A gap from dropping squares of the density: the π electrons of formaldoxime with its N–O bond stretched to 2.10 Å

Formaldoxime (CH₃NO, SMILES C=NO), with its N–O bond stretched from 1.39 to 2.10 Å. Bond lengths in Å: C–N 1.26. We keep 4 electrons in 3 localized RHF/cc-pVDZ orbitals, and freeze the other 20. Filled in the mean field: 1 = p(O), 2 = π(C–N). Empty: 3 = π*(C–N).
H = Σ h_pq E_pq + ½ Σ (pq|rs) (E_pq E_rs − δ_qr E_ps), where E_pq = a†_p↑ a_q↑ + a†_p↓ a_q↓. It is defined by these rounded integrals, in millihartree, with h_pq = h_qp and (pq|rs) = (qp|rs) = (rs|pq). Any others are small, and are set to zero.
h11 = −1652, h22 = −1447, h33 = −1082, h12 = −16, h13 = −11, h23 = 114
(11|11) = 770, (11|22) = 213, (11|33) = 205, (22|22) = 520, (22|33) = 509, (33|33) = 538
(13|13) = 1, (23|23) = 154
(11|12) = −1, (11|13) = 24, (11|23) = −31, (22|12) = −1, (22|13) = −9, (22|23) = −53, (33|12) = −2, (33|13) = −10, (33|23) = −11
(12|23) = −5, (13|23) = −2

The aim is a proved window on the lowest singlet level, with a gap that comes from an operator below H whose levels can be written down. The exact low levels and their states were computed first, by diagonalization. No proof relies on them, but they were used to pose the problem, and help to choose where to start, which bounds to try or keep and when to stop. A ket such as |u2d⟩ is the normalized, spin-adapted configuration with those occupations n1, n2, …, where u and d are single electrons that raise and lower the running spin by ½ (Condon–Shortley phases, creators in orbital order). Numbers are shown rounded, so 0.00 need not be exactly zero, and bounds are rounded outwards. Any number whose inputs aren't all shown comes from unrounded values, and a list of the lowest or largest may stop within a tie.

Setting up
E₁ ≤ E₂ ≤ … are the levels of H on the 6 singlet configurations of 4 electrons.
Measure energies from ⟨220|H|220⟩ = 2h11 + 2h22 + (11|11) + (22|22) + 4(11|22) = −2·1652 − 2·1447 + 770 + 520 + 4·213 = −4056. The mean field of |220⟩, F_pq = h_pq + Σ_r n_r [(pq|rr) − ½(pr|rq)], has F11 = −456, F22 = −501, F33 = 191 and F12 = −18, with the rest at most 1 in size.
The lowest diagonal energies:
  |220⟩ at 0
  ⟨u2d|H|u2d⟩ = F33 − F11 − (11|33) + 2(13|13) = 191 + 456 − 205 + 2 = 444 (p(O) → π*)
  ⟨2ud|H|2ud⟩ = F33 − F22 − (22|33) + 2(23|23) = 191 + 501 − 509 + 2·154 = 491 (π → π*)
  |202⟩ at 714

A trial state for E₁
Let ψ be the normalized lowest state in a trial space of selected configurations, with the mean μ (an upper bound), the residual r = (H − μ)ψ and the variance σ² = |r|². Select |220⟩. Then μ = 0.0 and σ² = 23727. Adding a configuration f, with residual r and Δ = H_ff − μ, should lower μ by the second-order gain √(Δ²/4 + r²) − Δ/2 ≈ r²/Δ. Each addition cancels its share of σ², but brings new residuals.
Candidates to add:
  |202⟩ (π² → π*²): r = 154, Δ = 714, gain 32, share 99.95%
Add it. Then μ = −31.799 and σ² = 242. If the first level is E and the second is at least β > μ, then ⟨(H − E)(H − β)⟩ ≥ 0 gives Temple's bound E ≥ μ − σ²/(β − μ), whose last term is the loss.

Dropping every square
For any occupations ν, put ρ_pp = n_p − ν_p and, for p < q, ρ_pq = E_pq + E_qp. With a and b running over these pairs, H = c + Σ u_a ρ_a + W, where W = ½ Σ (a|b) ρ_a ρ_b and u_pq = h_pq + Σ_r [ν_r (pq|rr) − ½(pr|rq)]. Any part of W with a positive definite matrix is a sum of squares and can be dropped, as in Onsager's argument.
Take ν from |220⟩, so that u_pq = F_pq + ½ Σ_r (ν_r − 1)(pr|rq):
  u11 = −456 + ½(770 − 1) = −71.5
  u22 = −501 + ½(520 − 154) = −318
  u33 = 191 + ½(1 + 154 − 538) = −0.5
  u23 = −1 + ½(−53 + 11) = −22
  u12 = −18, u13 = 14.5
There W has the mean ½ Σ (pq|pq)⟨ρ_pq²⟩ = 1 + 154 = 155, so c = −155. The rounded matrix (a|b) is positive definite, by an exact check, once 0.5 is added to each (pq|pq) with p < q. As ρ_pq² ≤ 4, this shows that W ≥ −½·0.5·4·3 = −3. That leaves the one-electron operator 621 + Σ u_pq E_pq. Rotating the orbitals to diagonalize u turns its diagonal into −73.6, −320.7 and 4.3. The lowest fillings in this sector:
  220, one singlet: 621 − 2·73.6 − 2·320.7 = −167.6
  121, one singlet: −167.6 + 73.6 + 4.3 = −89.7
  022, one singlet: −167.6 + 2·73.63 + 2·4.3 = −11.7
So E₁ ≥ −168 and E₂ ≥ −90. With β = −90, which isn't above μ, there's no bound yet.

Keeping squares within bonds
To keep more, split the orbitals into pieces, and keep back from W some squares within single pieces. Borrow ½ε ρ_pq² for each pair across pieces, with ε the least whole number that makes the rest positive definite given Σ ρ_pp = 0. For such a pair u ρ_pq − ½ε ρ_pq² ≥ −(|u| + ε) m, where m can be n_p + n_q, 2 or 4 − n_p − n_q, and we take these for ν_p + ν_q below, at and above 2. What remains is a sum of independent pieces, whose levels add.
The pieces are (2,3) and orbital 1. With nothing kept, ε = 1 and level 2 is β = −136, with three electrons in (2,3) and one electron in orbital 1. Each round scans a grid of multiples for each square, and a grid of changes to all of them at once. Each row is the best of one scan.
Changing these multiples of squares, with any others as they were (a negative one is borrowed):
  55(ρ23 + 0.1(ρ33 − ρ22))²: ε = 1, β = −80
  150(ρ22 + ρ33)²: ε = 2, β = 11
  60(ρ23 + 0.1(ρ33 − ρ22))² and 50(ρ22 + ρ33)²: ε = 2, β = −26
Keep 150(ρ22 + ρ33)². Level 2 then has three electrons in (2,3) and one electron in orbital 1.
Changing these multiples of squares:
  65(ρ23 + 0.1(ρ33 − ρ22))²: ε = 2, β = 79
  100(ρ22 + ρ33)²: ε = 1, β = −36
  60(ρ23 + 0.1(ρ33 − ρ22))² and 200(ρ22 + ρ33)²: ε = 2, β = 124
Keep 60(ρ23 + 0.1(ρ33 − ρ22))² and 200(ρ22 + ρ33)². Level 2 then has three electrons in (2,3) and one electron in orbital 1.
Changing these multiples of squares:
  70(ρ23 + 0.1(ρ33 − ρ22))²: ε = 4, β = 128
  150(ρ22 + ρ33)²: ε = 2, β = 74
  70(ρ23 + 0.1(ρ33 − ρ22))² and 250(ρ22 + ρ33)²: ε = 4, β = 178
Keep 70(ρ23 + 0.1(ρ33 − ρ22))² and 250(ρ22 + ρ33)². Level 2 then has three electrons in (2,3) and one electron in orbital 1. Another round finds nothing worth keeping.
Keeping 70(ρ23 + 0.1(ρ33 − ρ22))² + 250(ρ22 + ρ33)², an exact check allows ε = 4. The pairs across pieces take c to −192 and the u_pp to −49.5, −296 and −0.5. Each piece's levels, for 0, 1, 2, … electrons:
  (2,3): 1595; 617, 918; singlets 108, 576, 776 and triplet 298; 320, 621; 1002
  orbital 1: 99; 49.5; 0
The lowest sums that can be a singlet:
  nothing excited: −192 + 108.4 + 0 = −83.6
  three electrons in (2,3) and one electron in orbital 1: −192 + 320.1 + 49.5 = 177.6
  the second singlet of (2,3): −192 + 575.7 + 0 = 383.7
So E₁ ≥ −84 and E₂ ≥ 177. With β = 177, E₁ ≥ −31.799 − 242/209 = −32.96.

Keeping the Coulomb terms
For a diagonal bound, keep back C = ½κ Σ (pp|qq) ρ_pp ρ_qq − ½η Σ ρ_pp² from W, and borrow ½ε ρ_pq² for each p < q, with ε large enough that the rest is positive definite given Σ ρ_pp = 0. Since ρ_pq is at most m = 2 − |n_p + n_q − 2| in size, H is at least the diagonal B = c + Σ u_pp ρ_pp + C − Σ |u_pq| m − ½ε Σ m². Scan 21 pairs of κ and η. With β for level 2 of B, these rows have the best pair and some others:
  κ = 0 and η = 0: ε = 0.5, β = −154.5
  κ = 0.5 and η = 5: ε = 2, β = 60.5
  κ = 0.8 and η = 5: ε = 5.5, β = 80.5
  κ = 0.8 and η = 10: ε = 5, β = 77
  κ = 0.8 and η = 20: ε = 5, β = 67
  κ = 0.8 and η = 40: ε = 4, β = 50
  κ = 1 and η = 5: ε = 149, β = −346
With κ = 0.8 and η = 5, an exact check allows ε = 5.5, and B is lowest in this sector for these occupations:
  220, one singlet: −155 + 0 + 0 − 73 − 22 = −250
  211, one singlet: −155 + 317.5 + 11 − 76.5 − 16.5 = 80.5
  121, one singlet: −155 + 71 + 354.2 − 69 − 16.5 = 184.7
So E₁ ≥ −250 and E₂ ≥ 80. With β = 80, E₁ ≥ −31.799 − 242/111.8 = −33.97.

Giving the squares back to the lowest configurations
On |220⟩, |2ud⟩ and |u2d⟩, B is −250, 80.5 and 185, whereas H_ff is 0, 491 and 444. On the rest, B ≥ 421. Of three such sets of lowest configurations that were tried, this one best combines a wide gap with a small matrix.
Let i and j run over a model space, and on the span of the other configurations let H be at least a diagonal matrix with entries b_f > e. Completing the square in their amplitudes folds them into the effective Hamiltonian M_ij = H_ij − Σ_f H_if H_fj/(b_f − e) (Löwdin's partitioning). As H − e has no more negative eigenvalues than M − e, and M falls as e rises, level k is at least the lesser of e and M's k-th eigenvalue.
Fold into |220⟩, |2ud⟩ and |u2d⟩, with b_f = B_f and e = 415. This e is a round value near the best one, which was found numerically. The largest terms:
  |202⟩: couplings 154, 58, 7.1; H_ff = 714, b_f − e = 7
  |ud2⟩: couplings 2.8, −4, −19; H_ff = 817, b_f − e = 119
  |022⟩: couplings 1, 0, −48; H_ff = 1784, b_f − e = 902
Then:
  M11 = 0 − 154²/7 − 2.8²/119 − 1²/902 = −3388
  M22 = 491 − 57.98²/7 − 4²/119 = 11
  M33 = 444 − 7.1²/7 − 19²/119 − 48²/902 = 431
  M12 = −1 − 154·58/7 + 2.8·4/119 = −1277
  M13 = 0 − 154·7.07/7 + 2.8·19/119 + 48/902 = −155
M's lower triangle:
  |220⟩: −3388
  |2ud⟩: −1277, 11
  |u2d⟩: −155, −43, 431
Its eigenvalues are −3820, 429 and 445. So E₂ ≥ 415. With β = 415, E₁ ≥ −31.799 − 242/447 = −32.35.

Improving the trial state for E₁
Candidates to add:
  |2ud⟩: r = −0.202·58 − 0.979·1.4 = −13.1, Δ = 523, gain 0.33, share 71%
  |ud2⟩ (p(O) π → π*²): r = 0.202·27 + 0.979·2.8 = 8.2, Δ = 849, gain 0.079, share 28%
Add both. Then μ = −32.2088 and σ² = 2.27. So E₁ ≥ −32.20885 − 2.27/447 = −32.2140.

Result
So E₁ lies in [−32.214, −32.2088], a window of 0.0052. Diagonalization gives E₁ = −32.21113 and E₂ = 436 (computed).
Temple's loss with each β, for the states with σ² = 242 and 2.27:
  no squares kept, β = −90: no bound
  squares within bonds, β = 177: 1.2 and 0.011
  Coulomb terms, β = 80: 2.2 and 0.020
  folding, β = 415: 0.54 and 0.0051
  the exact E₂, β = 436: 0.52 and 0.0048

A second case: the π electrons of formaldoxime with its N–O bond stretched to 2.95 Å

Formaldoxime (CH₃NO, SMILES C=NO), with its N–O bond stretched from 1.39 to 2.95 Å. Bond lengths in Å: C–N 1.26. We keep 4 electrons in 3 localized RHF/cc-pVDZ orbitals, and freeze the other 20. Filled in the mean field: 1 = p(O), 2 = π(C–N). Empty: 3 = π*(C–N).
Now H has these integrals:
h11 = −1504, h22 = −1380, h33 = −1016, h12 = −2, h13 = −2, h23 = 90
(11|11) = 768, (11|22) = 160, (11|33) = 154, (22|22) = 524, (22|33) = 509, (33|33) = 539
(23|23) = 153
(11|12) = −1, (11|13) = 5, (11|23) = −17, (22|13) = −2, (22|23) = −57, (33|12) = −1, (33|13) = −2, (33|23) = −6
(12|23) = −1

The aim is a proved window on the lowest singlet level, with a gap that comes from an operator below H whose levels can be written down. Again the exact levels and states were used to pose the problem, and help to choose where to start, which bounds to try or keep and when to stop.

Setting up
E₁ ≤ E₂ ≤ … are the levels of H on the 6 singlet configurations of 4 electrons.
Measure energies from ⟨220|H|220⟩ = 2h11 + 2h22 + (11|11) + (22|22) + 4(11|22) = −2·1504 − 2·1380 + 768 + 524 + 4·160 = −3836. The mean field of |220⟩ has F11 = −416, F22 = −536 and F33 = 157, with the rest at most 3 in size.
The lowest diagonal energies:
  |220⟩ at 0
  ⟨u2d|H|u2d⟩ = F33 − F11 − (11|33) = 157 + 416 − 154 = 419 (p(O) → π*)
  ⟨2ud|H|2ud⟩ = F33 − F22 − (22|33) + 2(23|23) = 157 + 536 − 509 + 2·153 = 490 (π → π*)
  ⟨202|H|202⟩ = 2F33 − 2F22 + (22|22) + (33|33) − 4(22|33) + 2(23|23) = 2·157 + 2·536 + 524 + 539 − 4·509 + 2·153 = 719 (π² → π*²)

A trial state for E₁
Select |220⟩. Then μ = 0.0 and σ² = 23411.
Candidates to add:
  |202⟩: r = 153, Δ = 719, gain 31, share 99.991%
Add it. Then μ = −31.2 and σ² = 243.

Dropping every square
Take ν from |220⟩, so that u_pq = F_pq + ½ Σ_r (ν_r − 1)(pr|rq):
  u11 = −416 + ½(768) = −32
  u22 = −536 + ½(524 − 153) = −350.5
  u33 = 157 + ½(153 − 539) = −36
  u23 = −1 + ½(−57 + 6) = −26.5
  u12 = −3.5, u13 = 3
There W has the mean ½ Σ (pq|pq)⟨ρ_pq²⟩ = 153, so c = −153. The rounded matrix (a|b) is positive definite, by an exact check, once 0.5 is added to each (pq|pq) with p < q. As ρ_pq² ≤ 4, this shows that W ≥ −½·0.5·4·3 = −3. That leaves the one-electron operator 609 + Σ u_pq E_pq. Rotating the orbitals to diagonalize u turns its diagonal into −29.5, −352.7 and −36.3. The lowest fillings in this sector:
  022, one singlet: 609 − 2·352.75 − 2·36.3 = −169.1
  121, one singlet: −169.06 − 29.47 + 36.28 = −162.25
  220, one singlet: −169.1 − 2·29.47 + 2·36.3 = −155.4
So E₁ ≥ −170 and E₂ ≥ −163. With β = −163, which isn't above μ, there's no bound yet.

Keeping squares within bonds
The pieces are (2,3) and orbital 1. With nothing kept, ε = 1 and level 2 is β = −172, with three electrons in (2,3) and one electron in orbital 1.
Changing these multiples of squares:
  70(ρ23 + 0.2(ρ33 − ρ22))²: ε = 1, β = −99
  150(ρ22 + ρ33)²: ε = 1, β = −22
  60(ρ23 + 0.2(ρ33 − ρ22))² and 50(ρ22 + ρ33)²: ε = 1, β = −58
Keep 150(ρ22 + ρ33)². Level 2 then has three electrons in (2,3) and one electron in orbital 1.
Changing these multiples of squares:
  70(ρ23 + 0.2(ρ33 − ρ22))²: ε = 1, β = 51
  100(ρ22 + ρ33)²: ε = 1, β = −72
  60(ρ23 + 0.2(ρ33 − ρ22))² and 200(ρ22 + ρ33)²: ε = 1, β = 92
Keep 60(ρ23 + 0.2(ρ33 − ρ22))² and 200(ρ22 + ρ33)². Level 2 then has three electrons in (2,3) and one electron in orbital 1.
Changing these multiples of squares:
  70(ρ23 + 0.2(ρ33 − ρ22))²: ε = 1, β = 101
  150(ρ22 + ρ33)²: ε = 1, β = 42
  70(ρ23 + 0.2(ρ33 − ρ22))² and 250(ρ22 + ρ33)²: ε = 1, β = 151
Keep 70(ρ23 + 0.2(ρ33 − ρ22))² and 250(ρ22 + ρ33)². Level 2 then has three electrons in (2,3) and one electron in orbital 1. Another round finds nothing worth keeping.
Keeping 70(ρ23 + 0.2(ρ33 − ρ22))² + 250(ρ22 + ρ33)², an exact check allows ε = 1. The pairs across pieces take c to −161 and the u_pp to −27.5, −346 and −36. Each piece's levels, for 0, 1, 2, … electrons:
  (2,3): 1703; 666, 1004; singlets 111, 577, 858 and triplet 321; 284, 622; 939
  orbital 1: 55; 27.5; 0
The lowest sums that can be a singlet:
  nothing excited: −161 + 111.3 + 0 = −49.7
  three electrons in (2,3) and one electron in orbital 1: −161 + 284.2 + 27.5 = 150.7
  the second singlet of (2,3): −161 + 576.6 + 0 = 415.6
So E₁ ≥ −50 and E₂ ≥ 150. With β = 150, E₁ ≥ −31.20 − 243/181 = −32.55.

Keeping the Coulomb terms
Scan 21 pairs of κ and η. With β for level 2 of B, these rows have the best pair and some others:
  κ = 0 and η = 0: ε = 0.5, β = −194.5
  κ = 0.5 and η = 5: ε = 0.5, β = 50
  κ = 0.8 and η = 5: ε = 0.5, β = 113.5
  κ = 0.8 and η = 10: ε = 0.5, β = 108.5
  κ = 0.8 and η = 20: ε = 0.5, β = 98.5
  κ = 0.8 and η = 40: ε = 0.5, β = 78.5
  κ = 1 and η = 5: ε = 137, β = −291.5
With κ = 0.8 and η = 5, an exact check allows ε = 0.5, and B is lowest in this sector for these occupations:
  220, one singlet: −153 + 0 + 0 − 59 − 2 = −214
  211, one singlet: −153 + 314.5 + 13 − 59.5 − 1.5 = 113.5
  121, one singlet: −153 − 4 + 394.6 − 36 − 1.5 = 200.1
So E₁ ≥ −214 and E₂ ≥ 113. With β = 113, E₁ ≥ −31.20 − 243/144 = −32.89.

Giving the squares back to the lowest configurations
On |220⟩, |2ud⟩ and |u2d⟩, B is −214, 113.5 and 200, whereas H_ff is 0, 490 and 419. On the rest, B ≥ 465. Of three such sets of lowest configurations that were tried, this one best combines a wide gap with a small matrix.
Fold into |220⟩, |2ud⟩ and |u2d⟩, with b_f = B_f and e = 415. This e is a round value near the best one, which was found numerically. The largest terms:
  |202⟩: couplings 153, 71, 1.4; H_ff = 719, b_f − e = 51
  |ud2⟩: couplings 0, −1, −10; H_ff = 792, b_f − e = 136
  |022⟩: couplings 0, 0, −9.9; H_ff = 1837, b_f − e = 987
Then:
  M11 = 0 − 153²/51 = −459
  M22 = 490 − 70.7²/51 − 1²/136 = 392
  M33 = 419 − 10²/136 − 9.9²/987 − 1.4²/51 = 418
  M12 = −1 − 153·71/51 = −214
  M13 = 0 − 153·1.4/51 = −4
M's lower triangle:
  |220⟩: −459
  |2ud⟩: −214, 392
  |u2d⟩: −4, 2, 418
Its eigenvalues are −510, 418 and 443. So E₂ ≥ 415. With β = 415, E₁ ≥ −31.20 − 243/446 = −31.75.

Improving the trial state for E₁
Candidates to add:
  |2ud⟩: r = −0.20·70.7 − 0.980·1.41 = −15.52, Δ = 521, gain 0.46, share 99.1%
Add it. Then μ = −31.6705 and σ² = 1.99. So E₁ ≥ −31.67047 − 1.99/447 = −31.6750.

Result
So E₁ lies in [−31.675, −31.6704], a window of 0.0046. Diagonalization gives E₁ = −31.67290 and E₂ = 418 (computed).
Temple's loss with each β, for the states with σ² = 243 and 1.99:
  no squares kept, β = −163: no bound
  squares within bonds, β = 150: 1.3 and 0.011
  Coulomb terms, β = 113: 1.7 and 0.014
  folding, β = 415: 0.54 and 0.0045
  the exact E₂, β = 418: 0.54 and 0.0044